A two-electron GaAs quantum dot in a magnetic field

Two electrons move in a continuous plane with ħω₀ = 2 meV of parabolic confinement and a perpendicular field of 2 T. GaAs is modelled by one band with m* = 0.067, dielectric constant 12.4 and |g*| = 0.44, taking 1 hartree = 27211.4 meV and μ_B = 0.057884 meV/T as exact. Is the ground state a singlet or a triplet?

Bounds on ε, on energies and on the fields at which levels change order are rounded outwards (lower ones down, upper ones up). Percentages come from the printed bounds.

In meV, ½ħω_c = 0.057884 × 2/0.067 = 1.72788, ħω = √(2² + 1.72788²) = 2.64302, and the effective hartree is 27211.4 × 0.067/12.4² = 11.8572. So the relative motion is p² + r²/4 + λ/r with λ = √(11.8572/2.64302) = 2.11807. If λ/r raises its lowest level of angular momentum m by ε, the energy is 2.64302(2 + m + ε) − 1.72788m, less 0.44 × 0.057884 × 2 = 0.050938 for the triplets of odd m. Only m ≥ 0 can win.

In the free state, Bazley gives ε ≥ min(λ/⟨r⟩, 2), and first order ε ≤ λ⟨r⟩/(2m + 1). The tangent 1/r ≥ 3/2a − r²/2a³ leaves an oscillator.
m | ⟨r⟩ | Bazley | a | tangent | first order
0 | √(π/2) | 1.689 | 1.9 | 1.6722 + 1(√0.3824 − 1), so 1.290 | 2.655
1 | (3/2)√(π/2) | 1.126 | 2.2 | 1.4441 + 2(√0.6022 − 1), so 0.996 | 1.328
2 | (15/8)√(π/2) | 0.901 | 2.6 | 1.2220 + 3(√0.7590 − 1), so 0.835 | 0.996

Now let f be that state times n powers of r. Rayleigh–Ritz gives upper bounds, and the inner projection λ/r ≥ λ|g⟩⟨g|r|g⟩⁻¹⟨g|, on the functions g = (free Hamiltonian − energy)f, gives lower ones.
m | at λ = 0 | simple bounds | n = 8
0 | 5.286 | [9.750, 12.304] | [10.03286, 10.03287]
1 | 6.150 | [9.126, 9.661] | [9.33057, 9.33058]
2 | 7.116 | [9.497, 9.749] | [9.62605, 9.62606]
The tangent at a = 3 puts m = 3 above 9.914 even with the Zeeman term, and rises by about 0.70 for each further m. So the ground state is the m = 1 triplet, with the m = 2 singlet 0.29547 to 0.29549 meV higher. Of the listed m, the simple bounds would leave m = 1 and 2 open.

The first five m have these energies at other fields, where a higher m may lie lower.
B (T) | ħω | λ | m = 0 | m = 1 | m = 2 | m = 3 | m = 4
0 | √(4 + 0²) = 2.000 | 2.435 | [7.982, 7.983] | [8.731, 8.732] | [10.168, 10.169] | [11.845, 11.846] | [13.631, 13.632]
0.5 | √(4 + 0.4320²) = 2.046 | 2.407 | [8.132, 8.133] | [8.459, 8.460] | [9.515, 9.516] | [10.789, 10.790] | [12.199, 12.200]
1 | √(4 + 0.8639²) = 2.179 | 2.333 | [8.560, 8.561] | [8.508, 8.509] | [9.255, 9.256] | [10.204, 10.205] | [11.320, 11.321]
3 | √(4 + 2.592²) = 3.274 | 1.903 | [11.973, 11.974] | [10.724, 10.725] | [10.717, 10.718] | [10.894, 10.895] | [11.372, 11.373]
4 | √(4 + 3.456²) = 3.993 | 1.723 | [14.123, 14.124] | [12.394, 12.395] | [12.170, 12.171] | [12.126, 12.127] | [12.453, 12.454]
6 | √(4 + 5.184²) = 5.556 | 1.461 | [18.631, 18.632] | [16.073, 16.074] | [15.547, 15.548] | [15.192, 15.193] | [15.345, 15.346]

These selected pairs of levels provably change order:
m | n | between (T) | width/upper end | time
0 and 1 | 2 | 0.848 and 0.944 | 10% | 0.31 s
0 and 1 | 3 | 0.92825 and 0.92833 | 0.0086% | 0.24 s
0 and 1 | 4 | 0.92829 and 0.92830 | 0.0011% | 0.23 s
1 and 3 | 8 | 3.35463 and 3.35464 | 0.00030% | 0.26 s
1 and 2 | 8 | 2.97254 and 2.97255 | 0.00034% | 0.26 s